Bottom of the lowest band, from local energies, in a base-centred orthorhombic lattice with space group C222

A particle in the infinite continuum has H = −∇² + V, where

V = −C₁ − 0.8 C₂ + 1.5 C₃
C₁ = cos z
C₂ = cos x cos y
C₃ = sin x sin y sin z

The coordinates are the phases bᵢ·r of the conventional cell's reciprocal basis, so ∇² = ∂x² + 1.5∂y² + 0.5∂z², with energies in units of ħ²b₁²/2m. Reciprocal vectors G = (h, j, l) have integer entries with h + j even, and |G|² = h² + 1.5j² + 0.5l². Bound the least energy E₀, which is measured from V's mean.

Bounds are rounded outwards (lower ones down, upper ones up). Percentages come from the printed numbers.

Term by term V ≥ −(1×1 + 0.8×1 + 1.5×1) = −3.3, and subdividing the cell proves V ≥ v = −1.81. To improve on E₀ ≥ −1.81, write H = (∇ + ∇S)†·(∇ + ∇S) + ε, with S real and periodic. Here ε = V + ∇²S − |∇S|² is the local energy of exp(−S). The first term is nonnegative and annihilates exp(−S), so min ε ≤ E₀ ≤ max ε (Barta).

Build S from C₁, C₂ and C₃. Each symmetrized wave C below has −∇²C = tC, so its coefficient in ∇Cᵢ·∇Cⱼ is that in CᵢCⱼ times (tᵢ + tⱼ − t)/2.

wave | t | size at most
C₁ | 0.5 | 1
C₂ | 2.5 | 1
C₃ | 3 | 1
C₄ = cos 2z | 2 | 1
C₅ = cos x cos y cos z | 3 | 1
C₆ = cos 2x | 4 | 1
C₇ = sin x sin y sin 2z | 4.5 | 1
C₈ = cos 2x cos 2z | 6 | 1
C₉ = cos 2y | 6 | 1
C₁₀ = cos 2y cos 2z | 8 | 1
C₁₁ = cos 2x cos 2y | 10 | 1
C₁₂ = sin 2x sin 2y sin z | 10.5 | 1
C₁₃ = cos 2x cos 2y cos 2z | 12 | 1

C₁² = 1/2 + (1/2) C₄, so |∇C₁|² = 1/4 − (1/4) C₄
C₁C₂ = C₅, so ∇C₁·∇C₂ = 0
C₁C₃ = (1/2) C₇, so ∇C₁·∇C₃ = −(1/4) C₇
C₂² = 1/4 + (1/4) C₆ + (1/4) C₉ + (1/4) C₁₁, so |∇C₂|² = 5/8 + (1/8) C₆ − (1/8) C₉ − (5/8) C₁₁
C₂C₃ = (1/4) C₁₂, so ∇C₂·∇C₃ = −(5/8) C₁₂
C₃² = 1/8 − (1/8) C₄ − (1/8) C₆ + (1/8) C₈ − (1/8) C₉ + (1/8) C₁₀ + (1/8) C₁₁ − (1/8) C₁₃, so |∇C₃|² = 3/8 − (1/4) C₄ − (1/8) C₆ − (1/8) C₁₀ − (1/4) C₁₁ + (3/8) C₁₃

For S = s₁C₁ + s₂C₂ + s₃C₃, ε has mean −0.25 s₁² − 0.625 s₂² − 0.375 s₃², and its terms include C₁ times −1 − 0.5 s₁, C₂ times −0.8 − 2.5 s₂ and C₃ times 1.5 − 3 s₃.

The coefficients −2, −0.32 and 0.5 would make ∇²S cancel V. Tuned for a term-by-term estimate, S = −0.25 C₁ − 0.32 C₂ + 0.5 C₃ gives
ε = −0.173375 − 0.875 C₁ + 0.078125 C₄ + 0.01845 C₆ − 0.0625 C₇ + 0.0128 C₉ + 0.03125 C₁₀ + 0.1265 C₁₁ − 0.2 C₁₂ − 0.09375 C₁₃.
The waves add up to at most 1.4984 in size, so E₀ ≥ −1.672.

Tuned for the true minimum, S = −0.73 C₁ − 0.27 C₂ + 0.38 C₃ gives
ε = −0.2329375 − 0.635 C₁ − 0.125 C₂ + 0.36 C₃ + 0.169325 C₄ + 0.0089375 C₆ − 0.1387 C₇ + 0.0091125 C₉ + 0.01805 C₁₀ + 0.0816625 C₁₁ − 0.12825 C₁₂ − 0.05415 C₁₃.
Subdivision proves −0.813 ≤ ε ≤ 0.77 everywhere.

Since min ε is concave in S, it can be maximized numerically, and then proved by subdivision. The listed waves join S in order of their terms' sizes in the last ε above. The shortfall is measured from the upper end of −0.6524 ≤ E₀ ≤ −0.6523, which Ritz's method and a Schur complement give in 553 fully symmetric functions (the ground state is positive, so it has that symmetry).

waves in S | rounded coefficients of C₁, C₂, C₃ | E₀ ≥ | relative shortfall | time
C₁, C₂ and C₃ | −0.74, −0.27, 0.38 | −0.809 | 24% | 0.1 s
+ C₄, C₇ | −0.99, −0.27, 0.43 | −0.762 | 17% | 0.3 s
+ C₁₁, C₁₂, C₁₃ | −1.0, −0.30, 0.45 | −0.699 | 7.2% | 3.4 s
+ C₅, C₆, C₈, C₉, C₁₀ | −1.0, −0.30, 0.45 | −0.681 | 4.4% | 0.5 s
+ 13 more from the previous row's ε | −1.2, −0.31, 0.47 | −0.663 | 1.6% | 0.8 s

Add one wave to C₁, C₂ and C₃ and optimize again, for six of the ten others. C₄ with a rounded coefficient of 0.050 gives E₀ ≥ −0.780 (removing 19% of the shortfall), C₇ with −0.027 gives −0.803 (3.8%) and C₁₂ with −0.0059 gives −0.792 (11%). C₁₀, C₁₁ and C₁₃ each remove little or nothing.

Second-order perturbation theory gives −1²×(1/2)/0.5 − 0.8²×(1/4)/2.5 − 1.5²×(1/8)/3 ≈ −1.1578, which is provably too low, by about 77% of |E₀|.